Charge transfer with three strictly correlated electrons on 7 sites of a simple cubic lattice

A finite lattice model has three electrons, at most one per site. The sites are A (0,0,0), B (0,1,0), C (0,1,1), D (2,0,0), E (2,1,0), F (2,0,1), G (3,0,1). The Coulomb pair energy 120/r is rounded to w = 120, 85, 69, 60, 54, 49, 38, 36 at squared distances r² = 1, 2, 3, 4, 5, 6, 10, 11. For 0 ≤ x ≤ 0.7 the mean occupations are ρ = A 0.1 + x, B 0.1 + x, C 0.2, D 0.7 − x, E 0.4, F 1 − x, G 0.5. A plan is a mixture of configurations (lists of occupied sites) with these means, and V(x) is the least mean repulsion of any plan.

The pair energies are
    B   C  D   E   F   G
A 120  85 60  54  54  38
B     120 54  60  49  36
C         49  54  54  38
D            120 120  85
E                 85  69
F                    120

Lower bounds. For a potential u on the sites, let c be the least of repulsion minus summed u over the 35 configurations. Averaging over a plan gives V(x) ≥ c + Σ u_i ρ_i(x), a line of slope u_A + u_B − u_D − u_F. Each u below is optimal at the stated x, and a configuration that attains c is in brackets.
1. At x = 0, u = (11, 0, 0, 153, 102, 153, 102) has c = 234 − 317 = −83 (ADF) and Σuρ = 353 − 295x, so V ≥ 270 − 295x.
2. At x = 0.7, u = (61, 65, 32, 33, 32, 29, 0) has c = 223 − 155 = 68 (ABF) and Σuρ = 83.9 + 64x, so V ≥ 151.9 + 64x.
3. Lines 1 and 2 cross at x ≈ 0.33, where u = (2, 3, 0, 29, 0, 59, 11) has c = 193 − 61 = 132 (ACF) and Σuρ = 85.3 − 83x, so V ≥ 217.3 − 83x.
4. Lines 1 and 3 cross at x ≈ 0.25, where u = (10, 3, 0, 109, 72, 139, 91) has c = 193 − 221 = −28 (AEF) and Σuρ = 290.9 − 235x, so V ≥ 262.9 − 235x.
5. Lines 2 and 3 cross at x ≈ 0.44, where u = (29, 30, 0, 13, 0, 43, 11) has c = 223 − 102 = 121 (ABF) and Σuρ = 63.5 + 3x, so V ≥ 184.5 + 3x.
6. Lines 1 and 4 cross at x ≈ 0.12, where u = (11, 0, 0, 114, 73, 143, 92) has c = 234 − 268 = −34 (ADF) and Σuρ = 299.1 − 246x, so V ≥ 265.1 − 246x.
7. Lines 3 and 5 cross at x ≈ 0.38, where u = (2, 3, 0, 13, 0, 43, 11) has c = 193 − 45 = 148 (ACF) and Σuρ = 58.1 − 51x, so V ≥ 206.1 − 51x.
8. Lines 2 and 5 cross at x ≈ 0.53, where u = (52, 56, 23, 33, 23, 29, 0) has c = 223 − 137 = 86 (ABF) and Σuρ = 76.7 + 46x, so V ≥ 162.7 + 46x.
9. Lines 5 and 8 cross at x ≈ 0.51, where u = (49, 50, 20, 33, 20, 32, 0) has c = 223 − 131 = 92 (ABF) and Σuρ = 77 + 34x, so V ≥ 169 + 34x.

Upper bounds. At both ends, and wherever the highest line changes, a plan attains it:
x = 0: 0.3 EFG + 0.2 CDF + 0.2 DFG + 0.1 ADF + 0.1 BDF + 0.1 DEF costs 0.3·274 + 0.2·223 + 0.2·325 + 0.1·234 + 0.1·223 + 0.1·325 = 270.
Lines 1 and 6, x = 4.9/49 = 0.1: 0.4 EFG + 0.2 ADF + 0.2 BDF + 0.1 CDF + 0.1 CDG costs 0.4·274 + 0.2·234 + 0.2·223 + 0.1·223 + 0.1·172 = 240.5.
Lines 6 and 4, x = 2.2/11 = 0.2: 0.3 BDF + 0.2 AEF + 0.2 CDG + 0.2 EFG + 0.1 AFG costs 0.3·223 + 0.2·193 + 0.2·172 + 0.2·274 + 0.1·212 = 215.9.
Lines 4 and 3, x = 45.6/152 = 0.3: 0.4 AEF + 0.2 BFG + 0.2 CDG + 0.1 BDF + 0.1 BDG costs 0.4·193 + 0.2·205 + 0.2·172 + 0.1·223 + 0.1·175 = 192.4.
Lines 3 and 7, x = 11.2/32 = 0.35: 0.35 AEF + 0.25 BDG + 0.15 BFG + 0.1 ACF + 0.1 CDG + 0.05 BEF costs 0.35·193 + 0.25·175 + 0.15·205 + 0.1·193 + 0.1·172 + 0.05·194 = 188.25.
Lines 7 and 5, x = 21.6/54 = 0.4: 0.3 BDG + 0.2 ACF + 0.2 AEF + 0.1 AEG + 0.1 BEF + 0.1 BFG costs 0.3·175 + 0.2·193 + 0.2·193 + 0.1·161 + 0.1·194 + 0.1·205 = 185.7.
Lines 5 and 9, x = 15.5/31 = 0.5: 0.2 ABF + 0.2 AEG + 0.2 BDG + 0.2 BEF + 0.1 ACF + 0.1 ACG costs 0.2·223 + 0.2·161 + 0.2·175 + 0.2·194 + 0.1·193 + 0.1·161 = 186.
Lines 9 and 8, x = 6.3/12 = 0.525: 0.25 ABF + 0.225 BEF + 0.175 ACG + 0.175 AEG + 0.15 BDG + 0.025 ACD costs 0.25·223 + 0.225·194 + 0.175·161 + 0.175·161 + 0.15·175 + 0.025·194 = 186.85.
Lines 8 and 2, x = 10.8/18 = 0.6: 0.4 ABF + 0.3 BEG + 0.1 ACD + 0.1 ACG + 0.1 AEG costs 0.4·223 + 0.3·165 + 0.1·194 + 0.1·161 + 0.1·161 = 190.3.
x = 0.7: 0.3 ABF + 0.3 ABG + 0.2 ACE + 0.2 BEG costs 0.3·223 + 0.3·194 + 0.2·193 + 0.2·165 = 196.7.
Mixing neighbouring plans attains it in between, so V is exact throughout. Its greatest sag below its end-to-end chord is 46.19, and relative to that the largest gap was 37% with 2 lines, 17% with 3, 12% with 4, 2.6% with 5 to 7 and 0.47% with 8.

At a kink two potentials are optimal, so their difference stops a combination of counts n from fluctuating:
x | slope | in every optimal plan
0.1 | −295 → −246 | 39n(D) + 29n(E) + 10n(FG) = 49, and also n(DE) = 1
0.2 | −246 → −235 | 4n(B) + n(C) − 3n(F) − 4n(D) = −3, and also n(CF) = 1
0.3 | −235 → −83 | 10n(BC) + 9n(A) + n(E) = 10, and also n(ABC) = 1
0.35 | −83 → −51 | n(DF) = 1
0.4 | −51 → 3 | n(AB) = 1
0.5 | 3 → 34 | n(FG) = 1
0.525 | 34 → 46 | n(B) − n(DG) − 2n(F) = −1
0.6 | 46 → 64 | n(DFG) = 1
For any bias b between −235 and −83, V(x) − bx is least at x = 0.3.